Gap at charge neutrality of a Dirac cone in a centred rectangular superlattice with plane group c2mm

In the infinite plane, H = σ·p + U + mσz with p = −i∇ and

U = C₁
m = 0.1
C₁ = cos x cos y

The coordinates are the phases of the reciprocal basis vectors b₁ and b₂, the second anticlockwise of the first, and energies are in units of ħ|b₁| times the cone's velocity. Reciprocal vectors G = (h, j) have integer entries with h + j even, and |G|² = h² + 1.5j². Number the bands in order as …, −1, 1, …, continuing from the bare cones. Bound Δ = min E₁(k) − max E₋₁(k).

Bounds, including those on ‖W‖ and |k| below, are rounded outwards (lower ones down, upper ones up). Percentages and bounds on Δ come from the printed numbers.

Term-by-term estimates bound the two entries of W = U + mσz: −0.9 ≤ 0.1 + C₁ ≤ 1.1 and −1.1 ≤ −0.1 + C₁ ≤ 0.9. So ‖W‖ ≤ 1.1.

H has no lowest level, so a truncated matrix A gives no bound by itself. In the window |E| < 0.89, and for |k| ≤ 1.021, an omitted wave keeps a margin d = |G| − 1.021 − 1.1 − 0.89. If every d is positive, the omitted block of H − E has an inverse between ±1/d, even while W is being switched on. So by the Schur complement, with N states kept, bands −1 and 1 lie between levels N/2 and N/2 + 1 of A − R and the same levels of A + R, where R = Σ W|p⟩⟨p|W/d over the omitted states. A bound counts only if it falls inside the window. Where a coarse search puts the edges:

states | least d | E₋₁ at Γ, in A | certified | E₁ at Γ, in A | certified
18 | (√10 − 1.021) − 1.99 ≈ 0.15 | −0.0801 | [−0.123, −0.032] | 0.0801 | [0.032, 0.123]
46 | (√22 − 1.021) − 1.99 ≈ 1.68 | −0.07958 | [−0.07961, −0.07955] | 0.07958 | [0.07955, 0.07961]

In A, E₋₁ is too low with 18 states, and E₁ is too high with 18 states. The lattice's symmetries, with the spin turned to match and time reversed for each reflection, leave 1/4 of the zone, a quadrilateral with corners Γ = (0, 0), (1, 0), (1, 1/6) and (0, 5/6).

k | bare cones | E₋₁ | E₁
Γ | 0, 0 | [−0.080, −0.079] | [0.079, 0.080]
(1/2, 1/2) | −0.79, 0.79 | [−0.689, −0.687] | [0.687, 0.689]
(1, 0) | −1.00, 1.00 | [−0.773, −0.770] | [0.770, 0.773]
(1, 1/6) | −1.02, 1.02 | [−0.747, −0.744] | [0.744, 0.747]

A is affine in k. On a triangle, the top Ritz value of A + R in the centre's states up to band −1 is convex, and so greatest at a corner. Six triangles give E₋₁ ≤ −0.002:

corners | top Ritz value there
Γ, (1/2, 1/12), (1/2, 1/2) | −0.008, −0.404, −0.661
Γ, (1/2, 1/2), (0, 5/12) | −0.010, −0.657, −0.420
Γ, (1, 0), (1/2, 1/12) | −0.002, −0.720, −0.441
(0, 5/12), (1/2, 1/2), (0, 5/6) | −0.443, −0.623, −0.695
(1/2, 1/12), (1, 0), (1, 1/6) | −0.435, −0.760, −0.732
(1/2, 1/12), (1, 1/6), (1/2, 1/2) | −0.429, −0.690, −0.625

For E₁, add to A − R a large multiple of the projector on the centre's states up to band −1. By its rank, the least eigenvalue is still at most the level that bounds E₁. That is concave, and so least at a corner. Six triangles give E₁ ≥ 0.002:

corners | least eigenvalue there
Γ, (1/2, 1/12), (1/2, 1/2) | 0.008, 0.403, 0.661
Γ, (1/2, 1/2), (0, 5/12) | 0.010, 0.656, 0.420
Γ, (1, 0), (1/2, 1/12) | 0.002, 0.719, 0.441
(0, 5/12), (1/2, 1/2), (0, 5/6) | 0.443, 0.622, 0.694
(1/2, 1/12), (1, 0), (1, 1/6) | 0.434, 0.759, 0.732
(1/2, 1/12), (1, 1/6), (1/2, 1/2) | 0.429, 0.689, 0.624

Conversely, E₋₁ ≥ −0.07961 at Γ and E₁ ≤ 0.07961 there too, so Δ ≤ 0.15922. The slack is the distance to that, as a share of its size. Now bisect the worst cell repeatedly, each half keeping its parent's bound if that is better.

triangles | max E₋₁ ≤ | min E₁ ≥ | Δ ≥ | slack | time
6 + 6 | −0.002 | 0.002 | 0.004 | 97% | 65 ms
24 + 24 | −0.065 | 0.065 | 0.130 | 18% | 0.3 s
100 + 100 | −0.07955 | 0.07955 | 0.15910 | 0.075% | 1.2 s

So 0.15910 ≤ Δ ≤ 0.15922. Discarding the cells whose bounds rule them out puts the maximum within 0.008 of Γ and the minimum within 0.008 of Γ, up to symmetry.